Quantum Max Cut on a triangulated polyhedron with 12 vertices

On 12 qubits, hᵢⱼ = (1 − SWAPᵢⱼ)/2 projects on a singlet. Bound the top eigenvalue λ of Σ hᵢⱼ over the 30 edges 1–2, 1–3, 1–5, 1–12, 2–3, 2–11, 2–12, 3–4, 3–5, 3–7, 3–11, 4–5, 4–6, 4–7, 5–6, 5–8, 5–12, 6–7, 6–8, 7–8, 7–9, 7–11, 8–9, 8–10, 8–12, 9–10, 9–11, 10–11, 10–12, 11–12.

Bounds are rounded outwards (lower ones down, upper ones up). Percentages come from the printed bounds, and the share of λ that the matching achieves is rounded down.

Any state's score bounds λ from below. A maximum cut, {1,3,4,6,8,9,11,12} | {2,5,7,10}, misses 1–3, 1–12, 3–4, 3–11, 4–6, 6–8, 8–9, 8–12, 9–11, 11–12, and scores 20/2 as a product state. Singlets on the matching 1–12, 2–11, 3–5, 4–6, 7–9, 8–10 leave 1/4 on the other edges, and score 6 + 24/4 = 12.

From above, a star of d edges has Σh ≤ (d+1)/2, so the positive parts of 2⟨h⟩ − 1 form a fractional matching. Its dual, yᵢ + yⱼ ≥ 1 with y = 1/2 on every vertex, gives λ ≤ (30 + 6)/2 = 18.

Squares of Hermitian operators are nonnegative, and expand by h² = h and {hᵢⱼ, hᵢₖ} = (hᵢⱼ + hᵢₖ − hⱼₖ)/2. Images are under the 6 symmetries generated by (1 2)(3 12)(4 10)(5 11)(6 9)(7 8) and (1 4)(2 6)(3 5)(7 12)(8 11)(9 10).
  (3 − 2(h₁,₂ + h₁,₃ + h₂,₃))² = 9 − 6(h₁,₂ + h₁,₃ + h₂,₃), weight 1, 6 images
  (3 − 2(h₁,₃ + h₁,₅ + h₃,₅))² = 9 − 6(h₁,₃ + h₁,₅ + h₃,₅), weight 1, 6 images
  (3 − 2(h₁,₅ + h₁,₁₂ + h₅,₁₂))² = 9 − 6(h₁,₅ + h₁,₁₂ + h₅,₁₂), weight 1, 6 images
  (3 − 2(h₃,₇ + h₃,₁₁ + h₇,₁₁))² = 9 − 6(h₃,₇ + h₃,₁₁ + h₇,₁₁), weight 1, 2 images
The weighted sum is ≥ 0, with constant 6×9 + 6×9 + 6×9 + 2×9 = 180. Each coefficient of −h should reach 12:
  1–2, 4–6, 9–10: 2×6 = 12
  1–3, 2–12, 4–5, 6–7, 8–9, 10–11: 2×6 = 12
  1–5, 2–11, 3–4, 6–8, 7–9, 10–12: 2×6 = 12
  1–12, 2–3, 4–7, 5–6, 8–10, 9–11: 2×6 = 12
  3–5, 7–8, 11–12: 2×6 = 12
  3–7, 3–11, 5–8, 5–12, 7–11, 8–12: 2×6 = 12
So λ ≤ 180/12 = 15.

Diagonalization certifies 13.8152 ≤ λ ≤ 13.8153. Measured from the lower end, the stars are 30% off and these squares 8.6%. At level k of a hierarchy, a semidefinite program finds the best sum of squares of degree-k polynomials in Paulis or swaps:
  Pauli level 1 (14 moments): λ ≤ 18.7501, 36% off
  swap level 1 (284 moments): λ ≤ 14.0920, 2.0% off
  Pauli level 2 (284 moments, 0.2 s): λ ≤ 13.9821, 1.2% off

Uncertified ⟨h⟩ at swap level 1 (in brackets, the top eigenstate), for one edge of each symmetry class: 0.60 (0.66) on 1–2, 0.45 (0.39) on 1–3, 0.52 (0.54) on 1–5, 0.43 (0.38) on 1–12, 0.43 (0.45) on 3–5, 0.43 (0.44) on 3–7.

Total spin 6 scores 0. For each lower total spin S, the top eigenvalue, and its bound from swap level 1 with ⟨hS²⟩ = S(S+1)⟨h⟩ imposed:
  S = 5, irrep [11,1], dimension 12 − 1 = 11: x/2 ≈ 4.151, where x² − 13x + 39 = 0; bound 4.288
  S = 4, irrep [10,2], dimension 66 − 12 = 54: 7.648; bound 7.887
  S = 3, irrep [9,3], dimension 220 − 66 = 154: 10.311; bound 10.609
  S = 2, irrep [8,4], dimension 495 − 220 = 275: 12.034; bound 12.471
  S = 1, irrep [7,5], dimension 792 − 495 = 297: 13.167; bound 13.587
  S = 0, irrep [6,6], dimension 924 − 792 = 132: 13.815; bound 14.090
Only S = 0 has a bound reaching λ.

By the printed squares alone, the matching achieves 12/15 ≥ 80.0% of λ.